Building Bazley's bound for ¹A′, ³A′ and ³A″ in LiHeH⁴⁺ (isosceles triangle with apex angle 90°, R = 1.25 bohr)

Two electrons move in the continuum around fixed nuclei: He and H are each a distance R from Li, at an angle of 90°, where R = 1.25. In atomic units Ĥ = h₁ + h₂ + 1/r₁₂, with h = −∇²/2 − 2/r_He − 3/r_Li − 1/r_H. Energies omit the nuclear repulsion, 3/1.25 + 6/1.25 + 2/1.768 ≈ 8.331. The point group is Cs, with He at (0.86, 0, 0), Li at (−0.35, −0.30, 0) and H at (−0.66, 0.91, 0). In each of the sectors ¹A′ (totally symmetric), ³A′ and ³A″ (transforming like z), the levels are E₀ ≤ E₁ ≤ …, with each multiplet counted once. Which configurations carry the lower bound on E₀?

Bounds are rounded outwards (lower ones down, upper ones up). Gaps and percentages come from the printed numbers.

The states of h below −1.33 are counted by the eigenvalues above 1 of its Birman–Schwinger kernel. Expanding that in 1518 Sturmians, with a bound on the rest, shows that eigenvalue number 15 is at most 0.966, so there are only 14: 10×a′ + 4×a″. Gaussian orbitals |i⟩ approximate those, and 6×a′ + 3×a″ more, marked °, allow for correlation. Bounds on their residuals prove h ≥ Σ eᵢ|i⟩⟨i| − 1.33(1 − P), where P projects on all 23. These are the main ones used below, with their radius about the centre of charge, their mean inverse distance from each kind of centre (which shows where they sit) and their e:

orbital | √⟨r²⟩ | ⟨1/r_He⟩ | ⟨1/r_Li⟩ | ⟨1/r_H⟩ | e
1a′ | 0.703 | 0.90 | 2.89 | 0.81 | −6.978
2a′ | 1.06 | 2.10 | 1.08 | 0.61 | −4.627
3a′ | 1.29 | 0.69 | 0.96 | 1.39 | −3.501
1a″ | 1.35 | 0.75 | 0.93 | 0.66 | −3.046
4a′ | 1.8 | 0.58 | 0.90 | 0.59 | −2.635
5a′ | 1.7 | 0.83 | 0.80 | 0.63 | −2.220
6a′ | 2.0 | 0.72 | 0.58 | 0.67 | −2.079
2a″ | 2.0 | 0.65 | 0.61 | 0.51 | −1.916
7a′ | 2.3 | 0.66 | 0.59 | 0.47 | −1.910
4a″ | 2.9 | 0.42 | 0.49 | 0.39 | −1.548
10a′ | 3.4 | 0.35 | 0.47 | 0.36 | −1.381
11a′° | 1.6 | 1.58 | 1.28 | 0.65 | −1.041
14a′° | 1.9 | 1.34 | 1.08 | 0.55 | −0.653
7a″° | 2.0 | 0.71 | 1.20 | 0.60 | −0.466
16a′° | 2.0 | 0.63 | 2.18 | 0.67 | −0.162

Without repulsion a configuration has its bare energy, the sum of its e. A state with an electron outside P is only known to lie above −6.978 − 1.33 = −8.308, a ceiling on every bound from these orbitals. Bazley's projection restores part of the repulsion: by Cauchy–Schwarz, 1/r₁₂ is at least the operator that is (Q r₁₂ Q)⁻¹ on a set Q of configurations and 0 elsewhere, so that replacement lowers every level. A bound is set either by an eigenvalue of the matrix inside Q or by something left outside. Q starts from the lowest configuration. Each later step adds the lowest one outside if that holds the bound down, and otherwise the one that gains most at that step. The first few give a certificate: with their bare energies D on a diagonal and a rounded matrix M ≥ Q r₁₂ Q, completing squares in D + M⁻¹ − x leaves as many negative ones as there are eigenvalues below x. That is done with the exact M⁻¹ and shown rounded, without terms under 0.0005, and rounding M and x can leave it a little below the table's row for the same configurations. The conclusions use each table's last row, and not these short certificates.

¹A′ has 16·17/2 (a′⊗a′) + 7·8/2 (a″⊗a″) = 164 configurations. From above, 256 correlated Gaussians give −12.3248, which leaves 1.6312 to recover from bare (1a′)².

added to Q | its bare energy | bound set by | E₀ ≥ | recovered
(1a′)² | −6.978 − 6.978 = −13.956 | Q's matrix | −12.644 | 80.4%
1a′ 4a′ | −6.978 − 2.635 = −9.613 | Q's matrix | −12.614 | 82.3%
1a′ 2a′ | −6.978 − 4.627 = −11.605 | Q's matrix | −12.589 | 83.8%
1a′ 16a′° | −6.978 − 0.162 = −7.140 | Q's matrix | −12.567 | 85.2%
1a′ 10a′ | −6.978 − 1.381 = −8.359 | Q's matrix | −12.546 | 86.4%
1a′ 3a′ | −6.978 − 3.501 = −10.479 | Q's matrix | −12.538 | 86.9%
(2a′)² | −4.627 − 4.627 = −9.254 | Q's matrix | −12.530 | 87.4%
all 164 |  | Q's matrix | −12.440 | 92.9%

For the first three, with x = −12.592:

rows of M | rows of M⁻¹, to four decimals | diagonal of D + M⁻¹ − x
0.763  −0.180  −0.181 | 1.3922  0.1460  0.1988 | 0.0282
−0.180  1.606  0.081 | 0.1460  0.6401  −0.0210 | 3.6191
−0.181  0.081  1.208 | 0.1988  −0.0210  0.8590 | 1.8460

The quadratic form is about 3.619(v₂ + 0.040v₁ − 0.006v₃)² + 1.846(v₃ + 0.108v₁)² + 0.0007v₁². Outside Q nothing is below 1a′ 3a′ at −10.479, so E₀ ≥ −12.592, against the table's −12.589.

³A′ has 16·15/2 (a′⊗a′) + 7·6/2 (a″⊗a″) = 141 configurations. From above, 256 correlated Gaussians give −10.8143, which leaves 0.7907 to recover from bare 1a′ 2a′.

added to Q | its bare energy | bound set by | E₀ ≥ | recovered
1a′ 2a′ | −6.978 − 4.627 = −11.605 | Q's matrix | −10.890 | 90.4%
1a′ 7a′ | −6.978 − 1.910 = −8.888 | Q's matrix | −10.883 | 91.3%
1a′ 14a′° | −6.978 − 0.653 = −7.631 | Q's matrix | −10.875 | 92.3%
2a′ 4a′ | −4.627 − 2.635 = −7.262 | Q's matrix | −10.868 | 93.2%
2a′ 11a′° | −4.627 − 1.041 = −5.668 | Q's matrix | −10.864 | 93.7%
2a′ 5a′ | −4.627 − 2.220 = −6.847 | Q's matrix | −10.858 | 94.5%
1a′ 6a′ | −6.978 − 2.079 = −9.057 | Q's matrix | −10.855 | 94.9%
all 141 |  | Q's matrix | −10.827 | 98.4%

For the first three, with x = −10.876:

rows of M | rows of M⁻¹, to four decimals | diagonal of D + M⁻¹ − x
1.400  −0.199  −0.146 | 0.7344  0.0803  0.0830 | 0.0054
−0.199  2.311  −0.476 | 0.0803  0.4672  0.1336 | 2.4552
−0.146  −0.476  1.752 | 0.0830  0.1336  0.6140 | 3.8590

The quadratic form is about 3.859(v₃ + 0.022v₁ + 0.035v₂)² + 2.451(v₂ + 0.032v₁)² + 0.0011v₁². Outside Q nothing is below 1a′ 3a′ at −10.479, so E₀ ≥ −10.876, against the table's −10.875.

³A″ has 16·7 (a′⊗a″) = 112 configurations. From above, 256 correlated Gaussians give −9.2531, which leaves 0.7709 to recover from bare 1a′ 1a″.

added to Q | its bare energy | bound set by | E₀ ≥ | recovered
1a′ 1a″ | −6.978 − 3.046 = −10.024 | Q's matrix | −9.335 | 89.4%
1a′ 4a″ | −6.978 − 1.548 = −8.526 | Q's matrix | −9.321 | 91.2%
1a′ 7a″° | −6.978 − 0.466 = −7.444 | Q's matrix | −9.307 | 93.0%
1a″ 4a′ | −3.046 − 2.635 = −5.681 | Q's matrix | −9.301 | 93.8%
2a′ 2a″ | −4.627 − 1.916 = −6.543 | Q's matrix | −9.298 | 94.2%
1a″ 16a′° | −3.046 − 0.162 = −3.208 | Q's matrix | −9.297 | 94.3%
1a″ 10a′ | −3.046 − 1.381 = −4.427 | Q's matrix | −9.295 | 94.6%
all 112 |  | Q's matrix | −9.268 | 98.1%

For the first three, with x = −9.308:

rows of M | rows of M⁻¹, to four decimals | diagonal of D + M⁻¹ − x
1.452  −0.342  −0.186 | 0.7352  0.1263  0.1311 | 0.0192
−0.342  2.739  −0.721 | 0.1263  0.4316  0.1925 | 1.2136
−0.186  −0.721  1.738 | 0.1311  0.1925  0.6693 | 2.5333

The quadratic form is about 2.533(v₃ + 0.052v₁ + 0.076v₂)² + 1.199(v₂ + 0.097v₁)² + 0.0012v₁². Outside Q nothing is below 1a′ 2a″ at −8.894, so E₀ ≥ −9.308, against the table's −9.307.

Taking out of the full Q every configuration with an orbital of one symmetry lowers the bounds by:

orbitals | ¹A′ | ³A′ | ³A″
a′ | 1.516 (to bare (1a′)²) | 0.778 (to bare 1a′ 2a′) | 0.756 (to bare 1a′ 1a″)
a″ | 0.018 | 0.002 | 0.756 (to bare 1a′ 1a″)

The full bounds took 14 s. In the vector that attains each (uncertified), the slack comes from the projected repulsion and from replacing h by e. Those two parts reach from the unrounded bound up to that vector's own true energy, and so need not add up to the gap to the Gaussians' upper bound. That gap is also given relative to the ionization energy (the ion's ground energy, from a separate trial function, less this level's upper bound: −6.977 + 12.324 = 5.347 for ¹A′, −6.977 + 10.814 = 3.837 for ³A′, −6.977 + 9.253 = 2.276 for ³A″).

sector | leading weights | true − projected repulsion | ⟨h₁ + h₂⟩ − bare | gap
¹A′ | (1a′)² 0.970, 1a′ 2a′ 0.019, 1a′ 4a′ 0.0040 | 1.5413 − 1.4166 = 0.1247 | 0.0073 | 0.1152 (2.2%)
³A′ | 1a′ 2a′ 0.995, 1a′ 7a′ 0.0012 | 0.7718 − 0.7625 = 0.0093 | 0.0041 | 0.0127 (0.33%)
³A″ | 1a′ 1a″ 0.979, 1a′ 4a″ 0.011, 1a′ 2a″ 0.0032 | 0.7333 − 0.7207 = 0.0126 | 0.0055 | 0.0149 (0.65%)